Bounds on Li₂H₂⁶⁺ (triangle with a tail, R = 1.25 bohr) carried over from other molecules

Two electrons move in the continuum around fixed nuclei: H(1), H(2) and Li(1) form an equilateral triangle of side R, and Li(2) is a distance R beyond Li(1), on the line from the triangle's centre, where R = 1.25. In atomic units Ĥ = h₁ + h₂ + 1/r₁₂, with h = −∇²/2 − 1/r_H(1) − 1/r_H(2) − 3/r_Li(1) − 3/r_Li(2). Energies omit the nuclear repulsion, 1/1.25 + 2·3/1.25 + 9/1.25 + 2·3/2.4148 ≈ 15.285. The point group is C2v, with H(1) at (0, 0.63, −1.28), H(2) at (0, −0.63, −1.28), Li(1) at (0, 0, −0.20) and Li(2) at (0, 0, 1.05). How well do certified results for other charges and sizes bound the energy E of its lowest singlet and triplet, with no new integral?

Bounds are rounded outwards (lower ones down, upper ones up), with L/κ and its weighted sum rounded down and the cost of missing charge up. Percentages come from the printed numbers.

Let another molecule have the certified lower bound L, and fit on some of these centres when enlarged κ times. Scaling gives κT − ΣZ/r + 1/r₁₂ ≥ L/κ with its charges Z, where T is the kinetic energy. Averaging over equivalent placings shares those charges out. From a library of solved molecules of comparable charge and size, a linear program picks some, with weights w that use no more repulsion than Ĥ has (Σw ≤ 1), and leave a share t = 1 − Σwκ ≥ 0 of T. If charges totalling z are missing once w is rounded down, they and tT are bounded like a hydrogenic atom, which costs z²/t for singlets and 5z²/(8t) for triplets. Then E is at least Σ wL/κ less that cost. Each row names a molecule, its charges and the centres that it is put on, and κ is the first two centres' distance here over that in the molecule (rounded up if irrational).

singlets of diatomics | L | κ | Z at H(1) | Z at Li(1) | Z at Li(2) | L/κ | w
Li₂⁴⁺ (3, 3) on Li(1), Li(2) | −11.539 | 1.25/2 = 0.625 | 0 | 3 | 3 | −18.463 | 0.146
Li₂⁴⁺ (3, 3) on H(1), Li(2) | −10.670 | 2.414815/3 ≈ 0.80494 | 1.5 | 0 | 3 | −13.256 | 0.333
B₂⁸⁺ (5, 5) on H(1), Li(1) | −34.558 | 1.25/1 = 1.25 | 2.5 | 5 | 0 | −27.647 | 0.2
B₂⁸⁺ (5, 5) on Li(1), Li(2) | −34.558 | 1.25/1 = 1.25 | 0 | 5 | 5 | −27.647 | 0.312
weighted sum |  | 0.99929502 | 0.9995 | 2.998 | 2.997 | −21.2652 | 0.991

With z = 2·0.0005 + 0.002 + 0.003 and t = 0.00070498, E ≥ −21.2652 − 0.0511 = −21.3163.

singlets of up to three centres | L | κ | Z at H(1) | Z at Li(1) | Z at Li(2) | L/κ | w
Li₂He⁶⁺ (3, 2, 3) on H(1), Li(1), Li(2) | −16.386 | 1.25/1 = 1.25 | 1.5 | 2 | 3 | −13.109 | 0.4
Li₂⁴⁺ (3, 3) on Li(1), Li(2) | −11.539 | 1.25/2 = 0.625 | 0 | 3 | 3 | −18.463 | 0.32
Be₂⁶⁺ (4, 4) on Li(1), Li(2) | −20.757 | 1.25/1.5 = 5/6 | 0 | 4 | 4 | −24.909 | 0.06
B₂⁸⁺ (5, 5) on Li(1), Li(2) | −34.558 | 1.25/1 = 1.25 | 0 | 5 | 5 | −27.647 | 0.12
Be₃¹⁰⁺ (4, 4, 4) on H(1), H(2), Li(1) | −29.317 | 1.25/1.25 = 1 | 4 | 4 | 0 | −29.317 | 0.1
weighted sum |  | 1 | 1 | 3 | 3 | −18.8957 | 1

No charge is missing, so E ≥ −18.8957.

singlets of up to four centres | L | κ | Z at H(1) | Z at Li(1) | Z at Li(2) | L/κ | w
Be₂⁶⁺ (4, 4) on Li(1), Li(2) | −20.757 | 1.25/1.5 = 5/6 | 0 | 4 | 4 | −24.909 | 0.125
B₂⁸⁺ (5, 5) on Li(1), Li(2) | −34.558 | 1.25/1 = 1.25 | 0 | 5 | 5 | −27.647 | 0.25
He₂H₂⁴⁺ (1, 1, 2, 2) on H(1), H(2), Li(1), Li(2) | −8.477 | 1.25/1.5 = 5/6 | 1 | 2 | 2 | −10.173 | 0.25
He₄⁶⁺ (2, 2, 2, 2) on H(1), H(2), Li(1), Li(2) | −13.110 | 1.25/1.25 = 1 | 2 | 2 | 2 | −13.110 | 0.375
weighted sum |  | 1 | 1 | 3 | 3 | −17.4849 | 1

No charge is missing, so E ≥ −17.4849. From above, the library's best singlet trial function for this shape, that of He₂H₂⁴⁺ (1, 1, 2, 2) on H(1), H(2), Li(1), Li(2), with κ = 5/6, has T ≤ 3.451, 1/r₁₂ ≤ 0.880 and Σ1/r ≥ 1.200 at H(1)/H(2), 3.132 at Li(1) and 2.070 at Li(2), so E ≤ 3.451/(5/6)² + (0.880 − 2·1.200 − 3·3.132 − 3·2.070)/(5/6) ≤ −15.581.

triplets of diatomics | L | κ | Z at H(1) | Z at Li(1) | Z at Li(2) | L/κ | w
Li₂⁴⁺ (3, 3) on Li(1), Li(2) | −11.508 | 1.25/2 = 0.625 | 0 | 3 | 3 | −18.413 | 0.172
BeLi⁵⁺ (4, 3) on Li(1), H(1) | −17.246 | 1.25/1.25 = 1 | 1.5 | 4 | 0 | −17.246 | 0.249
Be₂⁶⁺ (4, 4) on H(1), Li(2) | −18.805 | 2.414815/2.5 ≈ 0.96593 | 2 | 0 | 4 | −19.469 | 0.281
B₂⁸⁺ (5, 5) on H(1), Li(1) | −34.001 | 1.25/1 = 1.25 | 2.5 | 5 | 0 | −27.201 | 0.025
B₂⁸⁺ (5, 5) on Li(1), Li(2) | −34.001 | 1.25/1 = 1.25 | 0 | 5 | 5 | −27.201 | 0.271
weighted sum |  | 0.99792633 | 0.998 | 2.992 | 2.995 | −20.9836 | 0.998

With z = 2·0.002 + 0.008 + 0.005 and t = 0.00207367, E ≥ −20.9836 − 0.0872 = −21.0708.

triplets of up to three centres | L | κ | Z at H(1) | Z at Li(1) | Z at Li(2) | L/κ | w
Li₂He⁶⁺ (3, 2, 3) on H(1), Li(1), Li(2) | −16.030 | 1.25/1 = 1.25 | 1.5 | 2 | 3 | −12.824 | 0.4
Li₂⁴⁺ (3, 3) on Li(1), Li(2) | −11.508 | 1.25/2 = 0.625 | 0 | 3 | 3 | −18.413 | 0.32
Be₂⁶⁺ (4, 4) on Li(1), Li(2) | −20.686 | 1.25/1.5 = 5/6 | 0 | 4 | 4 | −24.824 | 0.06
B₂⁸⁺ (5, 5) on Li(1), Li(2) | −34.001 | 1.25/1 = 1.25 | 0 | 5 | 5 | −27.201 | 0.12
Be₃¹⁰⁺ (4, 4, 4) on H(1), H(2), Li(1) | −28.469 | 1.25/1.25 = 1 | 4 | 4 | 0 | −28.469 | 0.1
weighted sum |  | 1 | 1 | 3 | 3 | −18.6223 | 1

No charge is missing, so E ≥ −18.6223.

triplets of up to four centres | L | κ | Z at H(1) | Z at Li(1) | Z at Li(2) | L/κ | w
Be₂⁶⁺ (4, 4) on Li(1), Li(2) | −20.686 | 1.25/1.5 = 5/6 | 0 | 4 | 4 | −24.824 | 0.125
B₂⁸⁺ (5, 5) on Li(1), Li(2) | −34.001 | 1.25/1 = 1.25 | 0 | 5 | 5 | −27.201 | 0.25
He₂H₂⁴⁺ (1, 1, 2, 2) on H(1), H(2), Li(1), Li(2) | −7.955 | 1.25/1.5 = 5/6 | 1 | 2 | 2 | −9.546 | 0.25
He₄⁶⁺ (2, 2, 2, 2) on H(1), H(2), Li(1), Li(2) | −12.213 | 1.25/1.25 = 1 | 2 | 2 | 2 | −12.213 | 0.375
weighted sum |  | 1 | 1 | 3 | 3 | −16.8697 | 1

No charge is missing, so E ≥ −16.8697. From above, the library's best triplet trial function for this shape, that of LiHeH₂⁵⁺ (1, 1, 2, 3) on H(1), H(2), Li(1), Li(2), with κ = 1, has T ≤ 7.194, 1/r₁₂ ≤ 0.705 and Σ1/r ≥ 1.315 at H(1)/H(2), 2.924 at Li(1) and 3.776 at Li(2), so E ≤ 7.194 + (0.705 − 2·1.315 − 3·2.924 − 3·3.776) ≤ −14.831.

Solving this system directly shows the losses. In brackets is each bound's distance from the direct upper bound, relative to the ionization energy (the ion's ground energy, from a separate trial function, less this level's upper bound: −8.676 + 15.993 = 7.317 for ¹A₁, −8.676 + 15.314 = 6.638 for ³A₁):

spin | direct enclosure | direct, without electron repulsion | carried lower bounds | carried upper bound
singlet | [−15.993274, −15.993145] | −17.370 (19%) | −21.3163 (73%), −18.8957 (40%), −17.4849 (20%) | −15.581 (5.6%)
triplet | [−15.3144573, −15.3144215] | −16.128 (12%) | −21.0708 (87%), −18.6223 (50%), −16.8697 (23%) | −14.831 (7.3%)